Exactly solvable pieces for the mixed-spin (1, 2) Heisenberg model on a 1/4-depleted simple cubic lattice, J = (1, 2/3)

Spins 1 (A sites) and 2 (B sites) sit on an infinite simple cubic lattice with 1/4 of its sites removed. Its 3D cell has six sites (A1, A2, B1 to B4), and B1(0,0,1) is B1 shifted by (0,0,1) cells. Each cell's twelve bonds form two symmetry classes:
class 1, J₁ = 1: A1–B1, A1–B1(0,0,1), A1–B2, A1–B2(0,1,0), A2–B3, A2–B3(0,0,−1), A2–B4, A2–B4(0,−1,0) (making sheets)
class 2, J₂ = 2/3: A1–B3, A1–B4(−1,0,0), A2–B1, A2–B2(1,0,0) (making three-site paths)
H = Σ J Sᵢ·Sⱼ counts each bond once, with ħ = 1. Bound the ground-state energy per site, e.

Decimal bounds are rounded outwards (lower ones down, upper ones up). Gaps and percentages come from the printed numbers.

Let cₖ be the mean of ⟨S·S⟩ over class k. The classes have 4/3 and 2/3 bonds per site, so e = (4/3)c₁ + (4/9)c₂. An operator inequality on a small piece, averaged over its symmetry copies, constrains c₁ and c₂ in any state. Minimizing e under such constraints gives a lower bound. A piece's sites are numbered as listed, and a sum of spins shares its letter with its quantum number.

Single bonds allow −3 ≤ c₁, c₂ ≤ 2 for spins 1 and 2, so e ≥ −16/3, with the optimum c = (−3, −3).

Stars.
(a) On the four-arm star {A1, B1, B2, B1(0,0,1), B2(0,1,0)}, K = S₂+S₃+S₄+S₅ and T = S₁+K give S₁·K = (1/2)T(T+1) − (1/2)K(K+1) − 1, with minimum −9 at (K, T) = (8, 7) (next −8 at (7, 6), then −7 at (6, 5)). Its four bonds of class 1 give 4c₁ ≥ −9, which the last optimum's −12 violates.
(b) On the six-arm star {A1, B1, B2, B3, B1(0,0,1), B2(0,1,0), B4(−1,0,0)}, K = S₂+…+S₇ and T = S₁+K give S₁·K = (1/2)T(T+1) − (1/2)K(K+1) − 1, with minimum −13 at (K, T) = (12, 11) (next −12 at (11, 10), then −11 at (10, 9)). Its bonds 1–2, 1–3, 1–5, 1–6 (class 1) and 1–4, 1–7 (class 2) give 4c₁ + 2c₂ ≥ −13, which the last optimum's −18 violates.
By (a) and (b), e = (1/9)(4c₁) + (2/9)(4c₁ + 2c₂) ≥ −1 − 26/9 = −35/9, now at c = (−9/4, −2).

Complete multipartite pieces.
(c) On the square {A1, A2, B1, B3} (opposite corners first), K = S₁+S₂, L = S₃+S₄ and T = K+L give K·L = (1/2)T(T+1) − (1/2)L(L+1) − (1/2)K(K+1), with minimum −10 at (K, L, T) = (2, 4, 2) (next −8 at (2, 3, 1)). Its bonds 1–3, 2–4 (class 1) and 1–4, 2–3 (class 2) give 2c₁ + 2c₂ ≥ −10, which the last optimum's −17/2 satisfies.
They gain nothing, as c = (−9/4, −2) still satisfies the one inequality kept for these pieces.

Trial states give upper bounds.
Put B1, B2, B3 and B4 down and A1 and A2 up in every cell. Then 8 of 8 and 4 of 4 bonds are antiparallel, so c = (−2, −2) and e ≤ −32/9 < −3.5555.
On each antiparallel bond, with i up and j down, now apply exp(−2iθ SˣᵢSʸⱼ), and write s = sin θ, u = cos θ. These gates commute, and a partner of spin S shortens a site's mean spin by u^(2S). Summing 2S over a site's partners gives m = 24 (A1, A2) and 6 (B1, B2, B3, B4). With g = uᵐ⁻¹, a gated bond's ⟨S·S⟩ is multiplied by gᵢgⱼ + s(gᵢ + gⱼ):
  c₁ = −2u²⁸ − 2su⁵ − 2su²³
  c₂ = −2u²⁸ − 2su⁵ − 2su²³
At s = 0.07, c ≈ (−2.1377, −2.1377) and e ≤ −3.8003.

Each row keeps the pieces above it, except in the last column. Gaps run from the exact fractions above to the −3.8003 of the gated state, relative to its magnitude.
pieces added | inequalities kept for these pieces (the strongest for each left side) | e ≥ | gap | e ≥ from these and single bonds
single bonds | 4 | −5.3334 | 40% | −5.3334
stars | 6 | −3.8889 | 2.3% | −3.8889
complete multipartite pieces | 1 | −3.8889 | 2.3% | −4.8889
The last column also rests on:
  for complete multipartite pieces, e = (8/9)c₁ + (2/9)(2c₁ + 2c₂) ≥ −8/3 − 20/9 = −44/9
Of the inequalities kept in all rows together, four aren't printed above, as no bound in the table needs them.

So −3.8889 ≤ e ≤ −3.8003. The gated state leaves slack 0.4492 in (a) and 0.1738 in (b). Multiplied by 1/9 and 2/9, that is 56% and 44% of the gap of 0.0886. With e ≤ −3.8003, the inequalities above force −2.250 ≤ c₁ ≤ −2.050; −2.399 ≤ c₂ ≤ −1.800. Separable pairs have c₁ ≥ −2, so there are entangled bonds in class 1.

Varying J₂ alone also uses:
  2c₁ + 2c₂ ≥ −9, from equal weights on the four-arm star {A1, B1, B2, B3, B4(−1,0,0)}
The bound is then a broken line:
J₂ | optimal c | e ≥
0 to 1 | (−9/4, −2) | −3 − (4/3)J₂
1 to 2 | (−2, −5/2) | −8/3 − (5/3)J₂